A sum of squares for a Heisenberg magnet on a graph of six sites and 14 bonds

Site i has spin sᵢ and spin vector Sᵢ (ħ = 1). Enclose the lowest eigenvalue E₀ of
  (a) H = 2S₁·S₂ + 2S₁·S₃ + 2S₁·S₄ + 2S₁·S₅ + 3S₂·S₃ + 3S₂·S₄ + 3S₂·S₅ + 2S₂·S₆ + 3S₃·S₄ + 3S₃·S₅ + 2S₃·S₆ + 3S₄·S₅ + 2S₄·S₆ + 2S₅·S₆, with all spins 1/2
  (b) H = S₁·S₂ + S₁·S₃ + S₁·S₄ + S₁·S₅ + S₂·S₃ + S₂·S₄ + S₂·S₅ + S₂·S₆ + S₃·S₄ + S₃·S₅ + S₃·S₆ + S₄·S₅ + S₄·S₆ + S₅·S₆, with all spins 1/2
  (c) H = 3S₁·S₂ + 3S₁·S₃ + 3S₁·S₄ + 3S₁·S₅ + 2S₂·S₃ + 2S₂·S₄ + 2S₂·S₅ + 3S₂·S₆ + 2S₃·S₄ + 2S₃·S₅ + 3S₃·S₆ + 2S₄·S₅ + 3S₄·S₆ + 3S₅·S₆, with all spins 1/2

(a) The aim is to write the energy as a constant plus squares A†A, whose means cannot be negative. Write [i j] for 4Sᵢ·Sⱼ. For spins ½, [i j]² = 3 − 2[i j] and [i j][j k] + [j k][i j] = 2[i k]. H is unchanged by the site permutations (2 3 4 5), (1 6) and (2 3). Average the ground state over the group that these generate, and write ≃ between operators that then have equal means. Let K = 4H ≃ 16[1 2] + 18[2 3], and take
  A₁ = 10 + 3[1 5] + 3[2 5] + 3[3 5] + 3[4 5] + 2[5 6]
    A₁² = 220 + 42[1 5] + 42[2 5] + 42[3 5] + 42[4 5] + 32[5 6] + 18[1 2] + 18[1 3] + 18[1 4] + 12[1 6] + 18[2 3] + 18[2 4] + 12[2 6] + 18[3 4] + 12[3 6] + 12[4 6] ≃ 220 + 164[1 2] + 180[2 3] + 12[1 6]
Let W = A₁², and compare it with the energy term by term:
operator | coefficient in W | in 10K
[1 2] | 164 | 160
[2 3] | 180 | 180
[1 6] | 12 | 0
1 | 220 | 0
So 10K ≃ W − 220 − 4[1 2] − 12[1 6]. As ⟨W⟩ ≥ 0 and each bracket is −3 or 1, 4E₀ ≥ (−220 − 4 − 12)/10 = −118/5 = −23.6.

For an upper bound, take the state with
  S₂ + S₃ (spin 1) and S₁ + S₆ (spin 1) coupled to spin 0, with scalar product −2
  the singlet S₄·S₅ = −3/4
In a group of sites at its largest spin p, Sᵢ acts as sᵢ/p times the group's spin, and an inner bond gives sᵢsⱼ. A bond between separate factors of the state gives ⟨Sᵢᶻ⟩⟨Sⱼᶻ⟩. This gives ⟨H⟩ = 2·(−1/2) + 2·(−1/2) + 3·(1/4) + 2·(−1/2) + 2·(−1/2) + 3·(−3/4) = −11/2 = −5.5.

Hence −5.9 ≤ E₀ ≤ −5.5, a gap of 7.3% of the trial energy's depth below the spectrum's mean (at 0). Numerically (uncertified) E₀ ≈ −5.5000, so the lower bound has all of the slack.

(b) Average as before. Let K = 4H ≃ 8[1 2] + 6[2 3], and take
  A₁ = 4 + [2 6] + [3 6] + [4 6] + [5 6]
    A₁² = 28 + 6[2 6] + 6[3 6] + 6[4 6] + 6[5 6] + 2[2 3] + 2[2 4] + 2[2 5] + 2[3 4] + 2[3 5] + 2[4 5] ≃ 28 + 24[1 2] + 12[2 3]
  A₂ = 3 + [1 5] + [2 5] + [3 5] + [4 5] + [5 6]
    A₂² = 24 + 4[1 5] + 4[2 5] + 4[3 5] + 4[4 5] + 4[5 6] + 2[1 2] + 2[1 3] + 2[1 4] + 2[1 6] + 2[2 3] + 2[2 4] + 2[2 6] + 2[3 4] + 2[3 6] + 2[4 6] ≃ 24 + 20[1 2] + 18[2 3] + 2[1 6]
Let W = A₁² + 2A₂²:
operator | in W | in 8K
[1 2] | 24 + 2·20 = 64 | 64
[2 3] | 12 + 2·18 = 48 | 48
[1 6] | 2·2 = 4 | 0
1 | 28 + 2·24 = 76 | 0
So 8K ≃ W − 76 − 4[1 6]. Thus 4E₀ ≥ (−76 − 4)/8 = −10.

For an upper bound, take the state with
  S₁ + S₆ (spin 1) and S₂ + S₃ (spin 1) coupled to spin 0, with scalar product −2
  the singlet S₄·S₅ = −3/4
This gives ⟨H⟩ = −1/2 − 1/2 + 1/4 − 1/2 − 1/2 − 3/4 = −5/2 = −2.5. The bounds meet, so E₀ = −5/2 = −2.5.

(c) Average as before. Let K = 4H ≃ 24[1 2] + 12[2 3], and take
  A₁ = 4 + [2 6] + [3 6] + [4 6] + [5 6]
    A₁² = 28 + 6[2 6] + 6[3 6] + 6[4 6] + 6[5 6] + 2[2 3] + 2[2 4] + 2[2 5] + 2[3 4] + 2[3 5] + 2[4 5] ≃ 28 + 24[1 2] + 12[2 3]
Let W = A₁²:
operator | in W | in K
[1 2] | 24 | 24
[2 3] | 12 | 12
1 | 28 | 0
So K ≃ W − 28. As ⟨W⟩ ≥ 0, 4E₀ ≥ −28.

For an upper bound, take the state with
  S₂ + S₃ (spin 1) and S₁ + S₆ (spin 1) coupled to spin 0, with scalar product −2
  the singlet S₄·S₅ = −3/4
This gives ⟨H⟩ = 3·(−1/2) + 3·(−1/2) + 2·(1/4) + 3·(−1/2) + 3·(−1/2) + 2·(−3/4) = −7. The bounds meet, so E₀ = −7.